A screened interlayer exciton

For layers 1 apart with screening length r₀ = 3, the attraction is modelled as v = ∫₀^∞ e^(−t) dt/√(r² + 1 + 9t²). In excitonic units the relative motion in the continuum plane has H = −½∇² + V, with V = −v. Enclose E, the lowest level with angular momentum m = 2.

Bounds are rounded outwards (lower ones down, upper ones up), and coefficients so as to lower each tangent and raise the parabola. Gaps and percentages come from the printed numbers.

On radial functions, with measure r dr, H = −½(d²/dr² + (1/r)d/dr) + 2/r² + V. Near 0, v ≈ 0.4943, and far out v ≈ 1/r − 9.5/r³. Since V ≥ −1/r, the Coulomb level with no nodes, n = 5/2, gives E ≥ −1²/(2·2.5²) = −2/25. V is convex in 1/r, so it lies above its tangent at r = 7.8, −0.0162 − 0.783/r. Hence E ≥ −0.0162 − 0.783²/(2·2.5²) ≥ −0.0653. V is concave in r², so it lies below the parabola −0.1356 + 0.0004204r² that touches at r = 10. Its frequency is ω = √0.0008408, so E ≤ −0.1356 + 3ω ≤ −0.0486.

The positive function ψ = r² (r + 1.4)^(0.462) exp(−0.349r) has
  Hψ/ψ = V − 0.0609005 + 0.0475/r + 0.986238/(r + 1.4) + 0.124278/(r + 1.4)².
Interval arithmetic shows that this exceeds −0.0629 everywhere, so by Barta's theorem E does too.
Some values, each from the unrounded v:
r | r·v | V | tangent | parabola | Hψ/ψ
0.3 | 0.145 | −0.483 | −2.63 | −0.136 | 0.237
1 | 0.409 | −0.409 | −0.799 | −0.135 | 0.0105
2 | 0.616 | −0.308 | −0.408 | −0.134 | −0.0441
5 | 0.839 | −0.168 | −0.173 | −0.125 | −0.0622
7 | 0.894 | −0.128 | −0.128 | −0.115 | −0.0627
10 | 0.936 | −0.0936 | −0.0945 | −0.0936 | −0.0623
20 | 0.979 | −0.0490 | −0.0554 | 0.0326 | −0.0611
50 | 0.996 | −0.0199 | −0.0319 | 0.915 | −0.0606

Temple's E ≥ ⟨H⟩ − variance/(ρ − ⟨H⟩) needs a floor ρ under all but one level of m = 2. The tangent at r = 13, with n = 7/2, gives −0.00527 − 0.8891²/(2·3.5²) ≥ −0.03754. That is used as ρ. The trial φ = r² (1 + 0.39r)exp(−0.39r) has Hφ = r² (0.4563 − 0.0296595r)exp(−0.39r) + Vφ, so ⟨H⟩ ≈ 0.04563 − 0.10763 = −0.06200, the first term being kinetic, with variance 4.412e-6. Subtracting 4.412e-6/0.02446 gives E ≥ −0.06219.

Lehmann's and Ritz's bounds from r² (1 + αr)exp(−αr), with a geometric sequence of α chosen afresh in each row. The moments (uncertified) are Ritz's, and the variance is that of the mixture with the highest Temple bound. Gaps are relative to the binding at the best upper bound.
functions | first α | ratio | ⟨r⟩ | ⟨v⟩ | variance | lower | upper | gap/binding | seconds, given the α
1 | 0.39 | – | 9.67 | 0.108 | 4.4e-6 | −0.06219 | −0.06200 | 0.0031 | 0.004
2 | 0.39 | 2 | 9.59 | 0.109 | 5.5e-7 | −0.062047 | −0.062024 | 3.7e-4 | 0.005
3 | 0.39 | 1.2 | 9.68 | 0.108 | 1.4e-7 | −0.0620354 | −0.0620326 | 4.5e-5 | 0.007
5 | 0.3 | 1.2 | 9.70 | 0.108 | 6.2e-9 | −0.06203450 | −0.06203424 | 4.2e-6 | 0.008
8 | 0.3 | 1.2 | 9.70 | 0.108 | 8.3e-10 | −0.062034278 | −0.062034245 | 5.3e-7 | 0.01

So −0.062034278 ≤ E ≤ −0.062034245. Half of the variance comes from r < 3.2 with one function, and from r < 1.6 with 8. Relative to the binding energy, the earlier lower bounds fall short of the best upper one by 29% (Coulomb), 5.3% (tangent) and 1.4% (Barta).

Varying r₀:
r₀ | tangent | parabola | lower | upper
1.05 | −0.0752 | −0.0535 | −0.072550 | −0.072549
2.1 | −0.0697 | −0.051 | −0.066585 | −0.066584
3 | −0.0653 | −0.0486 | −0.062035 | −0.062034
4.2 | −0.0601 | −0.0457 | −0.056949 | −0.056948
8.4 | −0.04771 | −0.0378 | −0.045056 | −0.045055